Two-electron density-matrix bounds for singlet mercaptocarbene (HCSH) with C–S at 2.4 Å, (10e, 8o)

The model geometry, chosen for the singlet, is planar Cs, with these bond lengths in Å: C–S 1.66; C–H1 1.12; S–H2 1.37. Angles: H1–C–S 102°, H2–S–C 101°. Dihedral: H1–C–S–H2 180°. From there C–S is set to 2.4 Å, the pieces moving rigidly. H is the Coulomb Hamiltonian of 10 electrons in the 8 natural orbitals of a ¹A′ CASSCF/cc-pVDZ solution, with 7 inner orbitals (6 a′, 1 a″) kept full. This finite model is defined by its integrals in double precision, and its lower bounds say nothing about the continuum.

Orbitals (Cs labels; main atomic weights):
1 (a′): S 3s
2 (a′): σ(S–H2); S 3p 58%, H2 1s 39%
3 (a″): S 3pπ
4 (a′): on C; C 2s 70%, C 2p 22%
5 (a′): σ(C–S); S 3p 56%, C 2p 40%
6 (a′): σ*(C–S); C 2p 59%, S 3p 36%
7 (a″): C 2pπ
8 (a′): σ*(S–H2); H2 1s 51%, S 3p 38%

The determinant Φ with occupations |22222000⟩ lies at −436.3566 hartree. E is H's lowest singlet eigenvalue, in millihartree (mEh) from there, and −E will be called the correlation energy. How closely does each positivity condition bound E, and what does it forbid?

Energy bounds are rounded outwards (lower ones down, upper ones up). The gaps and percentages that follow come from the printed numbers, and are rounded down where marked ≥.

⟨H⟩ is linear in the one- and two-electron density matrices (the moments), so its minimum under conditions that every state obeys is a lower bound, here certified in interval arithmetic. The minimizing moments are called the optimum. With annihilators a, occupations n = a†a and their total N, ⟨B†B⟩ ≥ 0 for any linear combination B of monomials aa (D), a†a† (Q) or a†a (G). For aaa (T1) or a†aa (T2), the three-electron terms cancel in ⟨B†B + BB†⟩ ≥ 0. The moments are spin-invariant, and obey the sum rules ⟨X(N − 10)⟩ = ⟨XS_z⟩ = 0 for X = 1 or a†a. So the 10 electrons form 15 singlet and 30 triplet pairs, and the 6 holes 6 and 9. The 616 distinct moments fill blocks of these sizes.
operators | A′ | A″
D, Q, spin 0 | 24 | 12
D, Q, spin 1 | 16 | 12
G, spin 0 | 40 | 24
G, spin 1 | 40 | 24
T1, spin 1/2 | 94 | 74
T1, spin 3/2 | 26 | 30
T2, spin 1/2 | 288 | 224
T2, spin 3/2 | 120 | 104

H couples Φ by V = 133 mEh to a function with occupations |22220200⟩ that lies Δ = 451 above it, so those two alone reach about Δ/2 − √(V² + Δ²/4) = −36. Full CI (616 ¹A′ functions) gives a state Ψ with the leading weights |22222000⟩ 0.868, |22220200⟩ 0.044, |22121110⟩ 0.028, |22202020⟩ 0.017, |20222002⟩ 0.011, |22211020⟩ 0.0068 and occupations 1.997, 1.973, 1.954, 1.946, 1.852, 0.149, 0.100, 0.030. Ψ proves E ≤ −96.562 and is numerically exact, so a lower bound's gap to that is its own slack. Among cheaper upper bounds, CISD (76 functions) gives −85.0, CISDT (242 functions) gives −91.4 and CISDTQ (471 functions) gives −96.23.

In the ladder, Pauli caps each spin orbital at one electron. An eigenvalue is the least value of a condition's mean square over B with coefficients of norm 1, and the last column has those below −10⁻⁵ of the next two conditions, at each optimum.
conditions | E ≥ | gap | gap over −E | seconds | eigenvalues
D | −7071 | 6974.438 | 7223% | 0.3 | Q −4.0, G −20
D+Pauli | −4742 | 4645.438 | 4811% | 0.3 | Q −1.0, G −7.7
DQ | −914 | 817.438 | 847% | 0.3 | G −1.8, T1 −0.49
DG | −141.0 | 44.438 | 46% | 0.4 | Q −0.12, T1 −0.11
DQG | −107.16 | 10.598 | 11% | 0.5 | T1 −0.018, T2 −0.021
DQG+T1 | −101.43 | 4.868 | 5.0% | 1 | T2 −0.0048
DQG+T2 | −97.049 | 0.487 | 0.50% | 4.9 | T1 −0.00038
DQG+T1+T2 | −97.021 | 0.459 | 0.48% | 6.7 | –

D alone lets orbital 4 [on C] hold 4.82 electrons, and Pauli closes 33% of the D gap.

The D+Pauli optimum violates Q, for example on orbital 2 [σ(S–H2)]. For B = a†₂↑a†₂↓, B†B = (1−n₂↑)(1−n₂↓) = 1 − n₂↑ − n₂↓ + n₂↑n₂↓ has the mean 0.013 in Ψ, but −0.871 in that optimum. In all, Q closes 82% of the D+Pauli gap. Imposing this inequality alone gives E ≥ −4600, or 3.7% of the gain from Q.

The DQ optimum violates G, for example on orbitals 3 [S 3pπ], 4 [on C], 7 [C 2pπ] and 8 [σ*(S–H2)]. Take B₁ = a†₈↑a₄↓ and B₂ = a†₃↑a₇↓.
rounded mean of | Ψ | DQ
B₁†B₁ = n₄↓(1−n₈↑) = n₄↓ − n₄↓n₈↑ | 0.959 | 0.300
B₂†B₂ = (1−n₃↑)n₇↓ = n₇↓ − n₃↑n₇↓ | 0.005 | −0.061
B₁†B₂ = a†₄↓a₈↑a†₃↑a₇↓ = a†₃↑a†₄↓a₈↑a₇↓ | −0.001 | −0.321
The last column's −0.061 for B₂ is already impossible, and the cross term makes it worse. For B = B₁ + B₂, ⟨B†B⟩ = 0.300 − 0.061 − 2×0.321 = −0.403, against 0.962 in Ψ. In all, G closes 99% of the DQ gap. Imposing this 2×2 block alone gains next to nothing. All of G on these 4 orbitals gives E ≥ −858, or 6.9% of the gain from G.

The DG optimum violates Q, for example on orbitals 4 [on C], 5 [σ(C–S)] and 6 [σ*(C–S)]. Take B₁ = a†₆↑a†₆↓, B₂ = a†₅↑a†₅↓ and B₃ = a†₄↑a†₄↓.
rounded mean of | Ψ | DG
B₁†B₁ = (1−n₆↑)(1−n₆↓) = 1 − n₆↑ − n₆↓ + n₆↑n₆↓ | 0.909 | 0.877
B₂†B₂ = (1−n₅↑)(1−n₅↓) = 1 − n₅↑ − n₅↓ + n₅↑n₅↓ | 0.053 | 0.046
B₃†B₃ = (1−n₄↑)(1−n₄↓) = 1 − n₄↑ − n₄↓ + n₄↑n₄↓ | 0.022 | 0.041
B₁†B₂ = a₆↓a₆↑a†₅↑a†₅↓ = a†₅↑a†₅↓a₆↓a₆↑ | −0.202 | −0.218
B₁†B₃ = a₆↓a₆↑a†₄↑a†₄↓ = a†₄↑a†₄↓a₆↓a₆↑ | −0.050 | −0.153
B₂†B₃ = a₅↓a₅↑a†₄↑a†₄↓ = a†₄↑a†₄↓a₅↓a₅↑ | 0.014 | 0.005
For B = B₁ + 3B₂ + 2B₃, the last column gives ⟨B†B⟩ = 0.877 + 9×0.046 + 4×0.041 − 6×0.218 − 4×0.153 + 12×0.005 = −0.405, against 0.230 in Ψ. In all, Q closes 76% of the DG gap. Imposing this 3×3 block alone gives E ≥ −140.4, or 1.8% of the gain from Q. All of Q on these 3 orbitals gives E ≥ −139.7, or 3.8% of that gain.

The DQG optimum violates T1, for example on orbitals 3 [S 3pπ], 4 [on C], 5 [σ(C–S)], 6 [σ*(C–S)] and 7 [C 2pπ]. Take B₁ = a₅↑a₄↓a₃↑ and B₂ = a₇↑a₆↑a₄↓ (braces are anticommutators).
rounded mean of | Ψ | DQG
{B₁†, B₁} = n₃↑n₄↓n₅↑ + (1−n₃↑)(1−n₄↓)(1−n₅↑) = 1 − n₃↑ − n₄↓ − n₅↑ + n₃↑n₄↓ + n₃↑n₅↑ + n₄↓n₅↑ | 0.893 | 0.887
{B₂†, B₂} = n₄↓n₆↑n₇↑ + (1−n₄↓)(1−n₆↑)(1−n₇↑) | 0.010 | −0.003
{B₁†, B₂} = −[n₄↓ + (1−n₄↓)]a†₃↑a†₅↑a₇↑a₆↑ = −a†₃↑a†₅↑a₇↑a₆↑ | −0.072 | −0.082
The last column's −0.003 for B₂ is already impossible, and the cross term makes it worse. For B = B₁ + 7B₂, ⟨B†B + BB†⟩ = 0.887 − 49×0.003 − 14×0.082 = −0.408, against 0.375 in Ψ. In all, T1 closes 54% of the DQG gap. Imposing this 2×2 block alone gives E ≥ −106.41, or 13% of the gain from T1. All of T1 on these 5 orbitals gives E ≥ −103.68, or 61% of that gain.

The DQG optimum violates T2, for example on orbitals 2 [σ(S–H2)], 6 [σ*(C–S)] and 8 [σ*(S–H2)]. For B = a†₆↓a₈↑a₂↓, {B†, B} = n₂↓(1−n₆↓)n₈↑ + (1−n₂↓)n₆↓(1−n₈↑) = n₆↓ − n₂↓n₆↓ + n₂↓n₈↑ − n₆↓n₈↑ has the mean 0.001 in Ψ, but −0.007 in that optimum. In all, T2 closes 95% of the DQG gap. Imposing this inequality alone gives E ≥ −106.75, or 4.1% of the gain from T2. All of T2 on these 3 orbitals gives E ≥ −106.56, or 5.9% of that gain.

The DQG+T1 optimum violates T2, for example on orbitals 6 [σ*(C–S)] and 8 [σ*(S–H2)]. For B = a†₈↓a₈↑a₆↑, {B†, B} = n₆↑n₈↑(1−n₈↓) + (1−n₆↑)(1−n₈↑)n₈↓ = n₈↓ + n₆↑n₈↑ − n₆↑n₈↓ − n₈↑n₈↓ has the mean 0.0005 in Ψ, but −0.0010 in that optimum. In all, T2 closes 91% of the DQG+T1 gap. Imposing this inequality alone gives E ≥ −101.32, or 2.5% of the gain from T2. All of T2 on these 2 orbitals gives E ≥ −101.32, or 2.5% of that gain.

The optima's moments, here and above, are uncertified. In this selection, n with no arrow counts both spins, and S is an orbital's spin.
rounded mean of | Ψ | DQG+T1+T2 | DQG+T1 | DQG | DQ
n₁ | 1.997 | 1.997 | 1.995 | 1.995 | 1.970
n₂ | 1.973 | 1.973 | 1.972 | 1.968 | 1.830
n₃ | 1.954 | 1.951 | 1.944 | 1.932 | 1.165
n₄ | 1.946 | 1.946 | 1.946 | 1.936 | 1.087
n₅ | 1.852 | 1.851 | 1.840 | 1.844 | 1.153
n₆ | 0.149 | 0.150 | 0.156 | 0.157 | 0.905
n₇ | 0.100 | 0.103 | 0.114 | 0.129 | 0.968
n₈ | 0.030 | 0.030 | 0.033 | 0.039 | 0.921
a†₆↑a†₆↓a₅↓a₅↑ | −0.202 | −0.203 | −0.204 | −0.197 | −0.289
a†₇↑a†₇↓a₄↓a₄↑ | −0.131 | −0.130 | −0.132 | −0.131 | 0.031
a†₈↑a†₈↓a₂↓a₂↑ | −0.111 | −0.111 | −0.112 | −0.119 | −0.017
S₃·S₇ | −0.027 | −0.028 | −0.031 | −0.035 | −0.151
S₅·S₆ | −0.023 | −0.022 | −0.025 | −0.030 | 0.115

So −97.021 ≤ E ≤ −96.562. CISD provably holds at least 85.0/107.16 ≥ 79.3% of the correlation energy by DQG, and 85.0/97.021 ≥ 87.6% by DQG+T1+T2.